Magnetization curves of an Ising model on the checkerboard lattice, with J₁, J₂, J₂′, J₃ and J₅

The infinite checkerboard lattice consists of the integer points (x, y) with x + y odd, with metric R² = x² + y². Only symmetries that also keep the grid of points with x and y both even count. Each site has a spin σ = ±1, and H = Σ J σᵢσⱼ, counting each pair once, with couplings labelled by symmetry class.

class | R² | example | pairs per site
1 | 2 | (1,0) to (0,1) | 2
2 | 4 | (−1,0) to (1,0) | 1
2′ | 4 | (0,1) to (2,1) | 1
3 | 8 | (−1,0) to (1,2) | 2
5 | 16 | (−3,0) to (1,0) | 1

Bound the least energy per site E₀ at each magnetization M from 0 to 1, for (J₁, J₂, J₂′, J₃, J₅) = (4, −1, 1, 1, 1), (12, 9, 2, 11, 2), (5, −1, −3, 2, 1) and (5, 2, 1, 1, −1).

With spatial averages M = ⟨σ⟩ and C = ⟨σᵢσⱼ⟩, the energy per site is E = 2J₁C₁ + J₂C₂ + J₂′C₂′ + 2J₃C₃ + J₅C₅. An inequality that holds in every state of a small cluster can be averaged over all the cluster's symmetry images. That makes it a linear constraint on these moments in any configuration, periodic or not. Below, a, b, c, … are the values on a cluster's sites, in order, and brackets give the classes of their pairs. Coexisting domains of two structures attain the chord between their points (M, E). Kanamori's method proves a chord to be E₀ by writing E minus the chord as a sum of nonnegative terms.

For (4, −1, 1, 1, 1), E = 8C₁ − C₂ + C₂′ + 2C₃ + C₅. A search of periodic cells suggests these structures, with moments (M, C₁, C₂, C₂′, C₃, C₅):
I: σ = −1 only where x ≡ 0 mod 2 (2-site cell); (0, −1, 1, 1, 1, 1); E = −5
II: σ = −1 only where y ≡ 0, 3, 5 mod 8 (8-site cell); (1/4, −1/2, 1/2, 1/2, 0, 0); E = −4
III: σ = −1 only where y ≡ 0 mod 3 (6-site cell); (1/3, −1/3, 1/3, 1/3, −1/3, 1/3); E = −3
IV: σ = −1 only at (0,−1), (3,0), (0,1), (1,4), with periods (4,4), (4,−4) (16-site 2√2×2√2 cell); (1/2, 0, 1/2, 0, 0, 0); E = −1/2
V: σ = +1 everywhere; (1, 1, 1, 1, 1, 1); E = 11

On the straight row a (−1,0), b (1,0), c (3,0) [ab, bc in class 2; ac in 5], ⟨(a−b+c)²⟩ = 3 − 4C₂ + 2C₅ ≥ 1, as the sum is odd, so L₁ = 1 − 2C₂ + C₅ ≥ 0.
On the straight row a (0,−1), b (1,0), c (2,1) [ab, bc in 1; ac in 3], (a+b+c)² ≥ 1 gives L₂ = 1 + 2C₁ + C₃ ≥ 0.
On the square a (1,0), b (0,1), c (2,1), d (1,2) [ab, ac, bd, cd in 1; ad, bc in 2′], ⟨(a+b+c+d−1)²⟩ = 5 − 8M + 8C₁ + 4C₂′ ≥ 1, so L₃ = 1 − 2M + 2C₁ + C₂′ ≥ 0.
On the square a (0,−1), b (−1,0), c (1,0), d (0,1) [ab, ac, bd, cd in 1; ad, bc in 2], ⟨(a+b+c+d−1)²⟩ = 5 − 8M + 8C₁ + 4C₂ ≥ 1, so L₄ = 1 − 2M + 2C₁ + C₂ ≥ 0.
Chord I–II is exact, as E − (4M − 5) = L₁ + 2L₂ + L₃ + L₄ ≥ 0.
On (1,0), (0,1) [in class 1], L₅ = ⟨(1−a)(1−b)⟩ = 1 − 2M + C₁ ≥ 0.
On a (−1,0), b (1,0), c (3,0), d (1,2) [ab, bc in 2; bd in 2′; ad, cd in 3; ac in 5], ⟨(a−b+c+d−1)²⟩ = 5 − 4M − 4C₂ − 2C₂′ + 4C₃ + 2C₅ ≥ 1, so L₆ = 2 − 2M − 2C₂ − C₂′ + 2C₃ + C₅ ≥ 0.
Chord II–III is exact, as E − (12M − 7) = 2L₃ + L₄ + 2L₅ + L₆ ≥ 0.
On a (−1,0), b (1,0), c (0,1), d (2,1), e (−1,2), f (3,2), add these lines, whose means follow the arrows:
  −(a + d) − 2(b + c + e + f) → −10M
  ac + bc + bd + ce + df → 5C₁
  ae → C₂′
  be + bf → 2C₃
  ef → C₅
  cf − ad → 0, in a further class 4, with R² = 10
Over 2⁶ states the least sum is −5, so L₇ = 5 − 10M + 5C₁ + C₂′ + 2C₃ + C₅ ≥ 0.
Chord III–IV is exact, as E − (15M − 8) = L₃ + (7/2)L₅ + (1/2)L₆ + (1/2)L₇ ≥ 0.
On (−3,0), (1,0) [in class 5], L₈ = ⟨(1−a)(1−b)⟩ = 1 − 2M + C₅ ≥ 0.
On (−1,0), (1,2) [in class 3], L₉ = ⟨(1−a)(1−b)⟩ = 1 − 2M + C₃ ≥ 0.
On (0,1), (2,1) [in class 2′], L₁₀ = ⟨(1−a)(1−b)⟩ = 1 − 2M + C₂′ ≥ 0.
Chord IV–V is exact, as E − (23M − 12) = (1/2)L₁ + 8L₅ + (1/2)L₈ + 2L₉ + L₁₀ ≥ 0.

So in a field, with energy E − hM, M = 0 for 0 < h < 4, M = 1/4 for 4 < h < 12, M = 1/3 for 12 < h < 15, M = 1/2 for 15 < h < 23 and M = 1 for h > 23. A linear program at fixed M also bounds E₀, starting from the range that the one-site moment leaves each term alone (Fréchet's inequalities). The table gives its bound at the M of I, II, III and IV as larger clusters are admitted, and the worst gap there, relative to the 5 by which I beats a random arrangement with the same M, which has E = 0.

M | 0 | 1/4 | 1/3 | 1/2 | gap
each term alone (Fréchet) | −13 | −7 | −5 | −1 | 160%
plus L on ≤ 3 sites | −8 | −21/4 | −13/3 | −1/2 | 60%
plus L on ≤ 4 sites | −5 | −4 | −3 | −1/2 | 0
plus L on ≤ 6 sites | −5 | −4 | −3 | −1/2 | 0

For (12, 9, 2, 11, 2), E = 24C₁ + 9C₂ + 2C₂′ + 22C₃ + 2C₅. The candidates are:
VI: σ = −1 only at (1,0), (0,1), (2,1), (1,2), with periods (4,0), (0,4) (8-site 2×2 cell); (0, 0, −1, 1, −1, 1); E = −27
VII: σ = −1 only at (0,−3), (1,−2), (1,0), (0,1), (2,1), (1,4), (3,4), (0,7), with periods (4,0), (2,10) (20-site cell); (1/5, −1/5, −1/5, 2/5, −3/5, 3/5); E = −89/5
III: M = 1/3, E = −11
VIII: σ = −1 only at (3,0), (−2,1), (0,1), (3,2), with periods (4,4), (4,−4) (16-site 2√2×2√2 cell); (1/2, 0, 0, 1/2, 0, 0); E = 1
IX: σ = −1 only where 2x − y ≡ 0 mod 5 (10-site √5×√5 cell); (3/5, 1/5, 1/5, 1/5, 1/5, 1/5); E = 59/5
V: M = 1, E = 59

On a (0,−1), b (2,−1), c (−1,0), d (1,0), e (0,1), f (2,1), g (1,2), add:
  −(a + b + c + d + e + f) → −6M
  ac + ad + bd + ce + de + df → 6C₁
  ae + bf + cd → 3C₂
  ab + ef → 2C₂′
  af + be + cg → 3C₃
  cf − bg → 0, in class 4
Over 2⁷ states the least sum is −4, so L₁₁ = 4 − 6M + 6C₁ + 3C₂ + 2C₂′ + 3C₃ ≥ 0.
On a (1,−2), b (0,−1), c (2,−1), d (−1,0), e (3,0), f (0,1), g (2,1), k (1,2), add:
  −(b + c + f + g) − 2(a + d + e + k) → −12M
  ab + ac + bd + ce + df + eg + fk + gk → 8C₁
  bf + cg → 2C₂
  2(ad + ae + dk + ek) → 8C₃
  2de → 2C₅
Over 2⁸ states the least sum is −8, so L₁₂ = 4 − 6M + 4C₁ + C₂ + 4C₃ + C₅ ≥ 0.
Chord VI–VII is exact, as E − (46M − 27) = L₂ + 4L₄ + 10L₉ + L₁₁ + 2L₁₂ ≥ 0.
On a (0,−1), b (−1,0), c (1,0), d (3,0), e (0,1), f (2,1), g (1,2), k (0,3), add:
  −(d + k) − 2(a + b + c + e + f + g) → −14M
  ab + ac + be + ce + cf + df + eg + fg + gk → 9C₁
  ae + bc + cd + ek → 4C₂
  cg + ef → 2C₂′
  af + bg + dg + fk → 4C₃
Over 2⁸ states the least sum is −7, so L₁₃ = 7 − 14M + 9C₁ + 4C₂ + 2C₂′ + 4C₃ ≥ 0.
Chord VII–III is exact, as E − (51M − 28) = (1/2)L₂ + 3L₄ + (19/2)L₉ + 2L₁₂ + L₁₃ ≥ 0.
On the centred square a (0,−1), b (2,−1), c (1,0), d (0,1), e (2,1) [ac, bc, cd, ce in 1; ad, be in 2; ab, de in 2′; ae, bd in 3], ⟨(a+b+c+d+e−2)²⟩ = 9 − 20M + 8C₁ + 4C₂ + 4C₂′ + 4C₃ ≥ 1, so L₁₄ = 2 − 5M + 2C₁ + C₂ + C₂′ + C₃ ≥ 0.
On a (−1,−2), b (0,−1), c (−3,0), d (1,0), e (2,1), f (0,3), add:
  −(c + f) − 2(a + b + d + e) → −10M
  ab + bd + de → 3C₁
  ac + ad + be + ef → 4C₃
  bf + cd → 2C₅
  ae − cf → 0, in a further class 6, with R² = 18
Over 2⁶ states the least sum is −5, so L₁₅ = 5 − 10M + 3C₁ + 4C₃ + 2C₅ ≥ 0.
Chord III–VIII is exact, as E − (72M − 35) = 7L₄ + 3L₅ + 16L₉ + 2L₁₄ + L₁₅ ≥ 0.
On (−1,0), (1,0) [in class 2], L₁₆ = ⟨(1−a)(1−b)⟩ = 1 − 2M + C₂ ≥ 0.
Chord VIII–IX is exact, as E − (108M − 53) = 20L₅ + 2L₈ + 20L₉ + 2L₁₄ + 7L₁₆ ≥ 0.
Chord IX–V is exact, as E − (118M − 59) = 24L₅ + 2L₈ + 22L₉ + 2L₁₀ + 9L₁₆ ≥ 0.
So M = 0 for 0 < h < 46, M = 1/5 for 46 < h < 51, M = 1/3 for 51 < h < 72, M = 1/2 for 72 < h < 108, M = 3/5 for 108 < h < 118 and M = 1 for h > 118. At M = 0 the linear program's bound, with Fréchet's inequalities always kept, drops from −27 to −28 without L₁₁ and −30 without L₁₂. No other single L matters there.

For (5, −1, −3, 2, 1), E = 10C₁ − C₂ − 3C₂′ + 4C₃ + C₅. The candidates are:
I: M = 0, E = −9
II: M = 1/4, E = −7
III: M = 1/3, E = −17/3
X: σ = −1 only where 3x + 2y ≡ 0, 3, 6, 9, 12, 18 mod 24 (24-site cell); (1/2, 0, 1/6, 2/3, 0, 0); E = −13/6
XI: σ = −1 only where y ≡ 1 mod 6 (6-site cell); (2/3, 1/3, 1/3, 1, 1/3, 1/3); E = 5/3
V: M = 1, E = 11

On (−1,0), (1,0), (1,2) [ab in 2; bc in 2′; ac in 3], (a−b+c)² ≥ 1 gives L₁₇ = 1 − C₂ − C₂′ + C₃ ≥ 0.
Chord I–II is exact, as E − (8M − 9) = L₁ + L₂ + 4L₄ + 3L₁₇ ≥ 0.
Chord II–III is exact, as E − (16M − 11) = 3L₄ + 4L₅ + L₆ + 2L₁₇ ≥ 0.
On a (0,−1), b (−1,0), c (1,0), d (3,0), e (0,1), f (2,1), g (1,2), add:
  −(c + g) − 2(a + b + d + f) → −10M
  2df + ab + ac + be + cf → 6C₁
  −cg − 2ef → −3C₂′
  af + bg + dg → 3C₃
  bd → C₅
  ad − de → 0, in class 4
Over 2⁷ states the least sum is −7, so L₁₈ = 7 − 10M + 6C₁ − 3C₂′ + 3C₃ + C₅ ≥ 0.
On a (0,−1), b (2,−1), c (−1,0), d (1,0), e (3,0), f (0,1), g (2,1), k (−1,2), l (1,2), m (0,3), add:
  −(b + d + f + k) − 2(a + c + g + l) − 3(e + m) → −18M
  2ac + ad + be + cf + df + eg + km + lm → 9C₁
  −(af + cd + de + fm) → −4C₂
  −2(ab + ck + dl + fg) → −8C₂′
  2(el + gm) + ag + bf + cl + dk → 8C₃
  am + ce → 2C₅
  em − bk → 0, in class 6
Over 2¹⁰ states the least sum is −15, so L₁₉ = 15 − 18M + 9C₁ − 4C₂ − 8C₂′ + 8C₃ + 2C₅ ≥ 0.
Chord III–X is exact, as E − (21M − 38/3) = (11/2)L₅ + (1/6)L₆ + (5/6)L₉ + (1/2)L₁₈ + (1/6)L₁₉ ≥ 0.
On the sites of L₁₉, add:
  −(b + g + k + l) − 2(a + c + d + f) − 3(e + m) → −18M
  2ac + ad + be + cf + df + eg + km + lm → 9C₁
  −(dl + fg) − 2(ab + ck) → −6C₂′
  bf + dk + el + gm → 4C₃
  am + ce → 2C₅
  em − bk → 0, in class 6
Over 2¹⁰ states the least sum is −13, so L₂₀ = 13 − 18M + 9C₁ − 6C₂′ + 4C₃ + 2C₅ ≥ 0.
Chord X–XI is exact, as E − (23M − 41/3) = (25/4)L₅ + (1/6)L₆ + (4/3)L₉ + (1/6)L₁₉ + (1/4)L₂₀ ≥ 0.
Chord XI–V is exact, as E − (28M − 17) = 10L₅ + (1/2)L₆ + (1/2)L₈ + 3L₉ + (5/2)(1 − C₂′) ≥ 0.
So M = 0 for 0 < h < 8, M = 1/4 for 8 < h < 16, M = 1/3 for 16 < h < 21, M = 1/2 for 21 < h < 23, M = 2/3 for 23 < h < 28 and M = 1 for h > 28. At M = 0 the linear program's bound drops from −9 to −11 without L₁, −29/3 without L₂ and −10 without L₄. No other single L matters there.

For (5, 2, 1, 1, −1), E = 10C₁ + 2C₂ + C₂′ + 2C₃ − C₅. The candidates are:
I: M = 0, E = −6
III: M = 1/3, E = −10/3
XII: σ = −1 only where y ≡ 1 mod 4 (4-site cell); (1/2, 0, 0, 1, 0, 1); E = 0
XIII: σ = −1 only at (1,0), with periods (4,0), (0,4) (8-site 2×2 cell); (3/4, 1/2, 1/2, 1/2, 1/2, 1); E = 13/2
V: M = 1, E = 14

On a (−1,0), b (3,0), c (0,1), d (2,1), e (1,2), add:
  −(a + b) − 2(c + d + e) → −8M
  2(ac + bd + ce + de) → 8C₁
  2cd → 2C₂′
  ae + be → 2C₃
  −2ab → −2C₅
Over 2⁵ states the least sum is −6, so L₂₁ = 3 − 4M + 4C₁ + C₂′ + C₃ − C₅ ≥ 0.
Chord I–III is exact, as E − (8M − 6) = L₂ + 2L₄ + L₂₁ ≥ 0.
On a (0,−1), b (−1,0), c (1,0), d (3,0), e (0,1), f (2,1), add:
  −(b + d) − 2(a + c + e + f) → −10M
  ab + ac + be + ce + cf + df → 6C₁
  ae + cd → 2C₂
  ef → C₂′
  af → C₃
  −bd → −C₅
Over 2⁶ states the least sum is −5, so L₂₂ = 5 − 10M + 6C₁ + 2C₂ + C₂′ + C₃ − C₅ ≥ 0.
Chord III–XII is exact, as E − (20M − 10) = 4L₅ + L₉ + L₂₂ ≥ 0.
On a cluster of 10 sites, optimized weights (not listed), checked on all 2¹⁰ states, give L₂₃ = 11 − 22M + 8C₁ + 3C₂ + 2C₂′ + 2C₃ − 2C₅ ≥ 0.
Chord XII–XIII is exact, as E − (26M − 13) = 6L₅ + L₉ + (1/2)L₁₆ + (1/2)L₂₃ ≥ 0.
Chord XIII–V is exact, as E − (30M − 16) = 10L₅ + 2L₉ + L₁₀ + 2L₁₆ + (1 − C₅) ≥ 0.
So M = 0 for 0 < h < 8, M = 1/3 for 8 < h < 20, M = 1/2 for 20 < h < 26, M = 3/4 for 26 < h < 30 and M = 1 for h > 30. At M = 0 the linear program's bound drops from −6 to −27/4 without L₂ and −8 without L₄. No other single L matters there.

The searches whose results were kept took 2 s.